A band-filling lower bound for the Hubbard model on the two-leg ladder at n = 1/3

Spin-½ electrons move on an infinite one-dimensional lattice with sites A and B in each cell. Each cell's bonds, with the far end's cell offset in brackets, are of two types:
  α (legs): A–A(1), B–B(1)
  β (rungs): A–B
Each site has three bonds.

  H = −Σ_bonds t T_ij + Σ_sites U d_i,

with T_ij = Σ_σ (c†_iσ c_jσ + h.c.), n_i = n_i↑ + n_i↓ and d_i = n_i↑ n_i↓. Here t = 1 and U = 16. There are n = 1/3 electrons per site, or 2/3 per cell, and e is the ground-state energy per site. How well does Pauli's principle for the Hubbard operators bound e?

Bounds are rounded outwards (lower ones down, upper ones up). Gaps and percentages come from the printed numbers.

All sites are equivalent, so a ground state averaged over lattice symmetries and spin rotations has ⟨n_iσ⟩ = 1/6. Split c_σ into ξ_σ = c_σ(1 − n_−σ) and η_σ = c_σ n_−σ. Their mean anticommutators are 5/6 and 1/6, with no cross term. On a site Σ_σ η†η = 2d and ξ†η = 0, so for any μ and λ, H − μN is a quadratic form in (ξ, η). Each level ε of the hopping matrix gives it the block [[ε − μ, ε − λ], [ε − λ, ε − μ + 8]]. Since 0 ≤ A†A ≤ {A, A†} for any sum A of these operators, the matching block of occupations lies between 0 and diag(5/6, 1/6). Its least energy f is the sum of the negative eigenvalues of that diagonal matrix times the form's block. They solve E² − τE + D = 0, with τ the product's trace and D its determinant. With both spins,
  e ≥ (1/3)μ + 2 avg f(ε),
where avg is the mean over the levels.

At wave number k the levels solve ε² + (4 cos k)ε + 1 + 2 cos 2k = 0. Let w sum the products of t over the walks of j steps from A to each site. By j:
    1: 1 on A(−1), B, A(1). Σw² = 3.
    2: 3 on A; 2 on B(−1), B(1); 1 on A(−2), A(2). Σw² = 19.
    3: 7 on B; 6 on A(−1), A(1); 3 on B(−2), B(2); 1 on A(−3), A(3). Σw² = 141.
    4: 19 on A; 16 on B(−1), B(1); 10 on A(−2), A(2); 4 on B(−3), B(3); 1 on A(−4), A(4). Σw² = 1107.
    5: 51 on B; 45 on A(−1), A(1); 30 on B(−2), B(2); 15 on A(−3), A(3); 5 on B(−4), B(4); 1 on A(−5), A(5). Σw² = 8953.
    6: 141 on A; 126 on B(−1), B(1); 90 on A(−2), A(2); 50 on B(−3), B(3); 21 on A(−4), A(4); 6 on B(−5), B(5); 1 on A(−6), A(6). Σw² = 73789.
The moment M_j = avg ε^j is (−1)^j w at the start, and M_2j = Σw². So M_2 = 3, M_4 = 19, M_6 = 141 and M_8 = 1107, and odd ones vanish.

A site's |t| add up to 3, so x = ε/3 lies in [−1, 1], and any polynomial p(x) ≤ f there gives a bound. It suffices that p ≤ 0, p ≤ τ and p² − τp + D ≥ 0, which exact root isolation confirms. The mean of x^j is M_j/3^j.
  μ = −3, λ = −3: τ = ε + 13/3, D = (10/9)ε + 10/3, p = −0.001, and −1 + 2(−0.001) gives e ≥ −1.0020.
  μ = −1.8, λ = −2.7: τ = ε + 47/15, D = (31/36)ε + 1.4375, p = −0.358x⁴ + 0.543x³ − 0.175x² − 0.023x − 0.002, and −0.6 + 2(−0.002 − 0.175 × 1/3 − 0.358 × 19/81) gives e ≥ −0.8887.
  μ = −1.7, λ = −2.6: τ = ε + 91/30, D = (31/36)ε + 973/720, p = 0.6x⁶ − 0.125x⁵ − 1.191x⁴ + 0.728x³ + 0.05x² − 0.057x − 0.007, and −17/30 + 2(−0.007 + 0.05 × 1/3 − 1.191 × 19/81 + 0.6 × 47/243) gives e ≥ −0.8740.
For the last, with each entry rounded from its exact value:
ε | τ | D | roots | f | p
−3 | 0.033 | −1.232 | −1.093, 1.127 | −1.093 | −1.094
−2.25 | 0.783 | −0.586 | −0.468, 1.252 | −0.468 | −0.484
−1.5 | 1.533 | 0.060 | 0.040, 1.493 | 0 | −0.118
−0.75 | 2.283 | 0.706 | 0.368, 1.915 | 0 | −0.005
0 | 3.033 | 1.351 | 0.543, 2.491 | 0 | −0.007
0.75 | 3.783 | 1.997 | 0.634, 3.149 | 0 | −0.011
1.5 | 4.533 | 2.643 | 0.687, 3.846 | 0 | −0.001
2.25 | 5.283 | 3.289 | 0.721, 4.562 | 0 | −0.014
3 | 6.033 | 3.935 | 0.744, 5.289 | 0 | −0.002

Upper bounds come from trial states. Uncorrelated sites, filled at random so as to minimize just the on-site terms, have energy 0. A Hartree–Fock state (local spins up to 0.17, a net spin of 0.17 per site) gives e ≤ −0.6460. Matrix-product states of bond dimension 16, 40 and 100 give e ≤ −0.7574, −0.7623 and −0.7632. A gap is the distance from a lower bound to −0.7632, relative to the energy 0.7632 gained over the uncorrelated sites.

Higher degrees use longer walks:
highest degree allowed | μ | λ | lower bound | gap | seconds
2 | −3 | −3 | −1.0020 | 31% | 0.3
4 | −1.8 | −2.7 | −0.8887 | 16% | 0.3
6 | −1.7 | −2.6 | −0.8740 | 15% | 0.2
8 | −1.8 | −2.53 | −0.8577 | 12% | 0.3
12 | −1.66 | −2.5 | −0.8513 | 12% | 0.4
16 | −1.67 | −2.47 | −0.8476 | 11% | 0.5
24 | −1.7 | −2.45 | −0.8456 | 11% | 0.8

Bounding the two parts of H separately gives −0.8870 for the free band (at degree 24) and 0 for the on-site term, a gap of 16%. The table's last row closes 33% of that. With λ = μ, so that no multiple of ξ†η = 0 is added to H − μ Σ c†c, degree 24 gives −0.8608 in place of −0.8456.

Anderson's bound instead spreads one cell of H − μN over equivalent terms of an operator h on the sites A0 B0 A1 B1 A2 B2, numbered from 1, and takes its lowest level over all particle numbers. Sites are named by position, so B1 is site B of cell 1. The best weights, at μ = −0.82, round to
  h = −2(T_13 + T_24 + T_35 + T_46)/4 − 0.2(T_12 + T_56)/2 − 0.8 T_34 + 11.9(d_1 + d_2 + d_5 + d_6)/4 + 20.1(d_3 + d_4)/2 + 0.03(n_1 + n_2 + n_5 + n_6)/4 + 1.61(n_3 + n_4)/2.
With 0, 1, 2, … electrons the lowest levels are about 0.00, −0.75, −1.195, −1.174, −1.14, −0.57, 0.75, 3.58, 6.54, 9.79, 13.19, 23.57, 35.28. The proved minimum gives e ≥ [−1.1947 − 0.82 × 2/3]/2 ≥ −0.8707.
Below, U varies, and new upper bounds are from mean-field states.
U | separate parts | degree 24 | cluster | upper bound
4 | −0.8870 | −0.8535 | −0.9291 | −0.7735
8 | −0.8870 | −0.8489 | −0.8980 | −0.6818
16 | −0.8870 | −0.8456 | −0.8707 | −0.7632
32 | −0.8870 | −0.8434 | −0.8518 | −0.6460
64 | −0.8870 | −0.8420 | −0.8405 | −0.6460
The cluster beats the degree-24 bound at U = 64.

Result: −0.8456 ≤ e ≤ −0.7632, a gap of 11%. The lower bound comes from band filling at degree 24, by a separate certificate that is not shown. The best mean-field energy found, −0.6460, is too high by 0.1172 to 0.1996.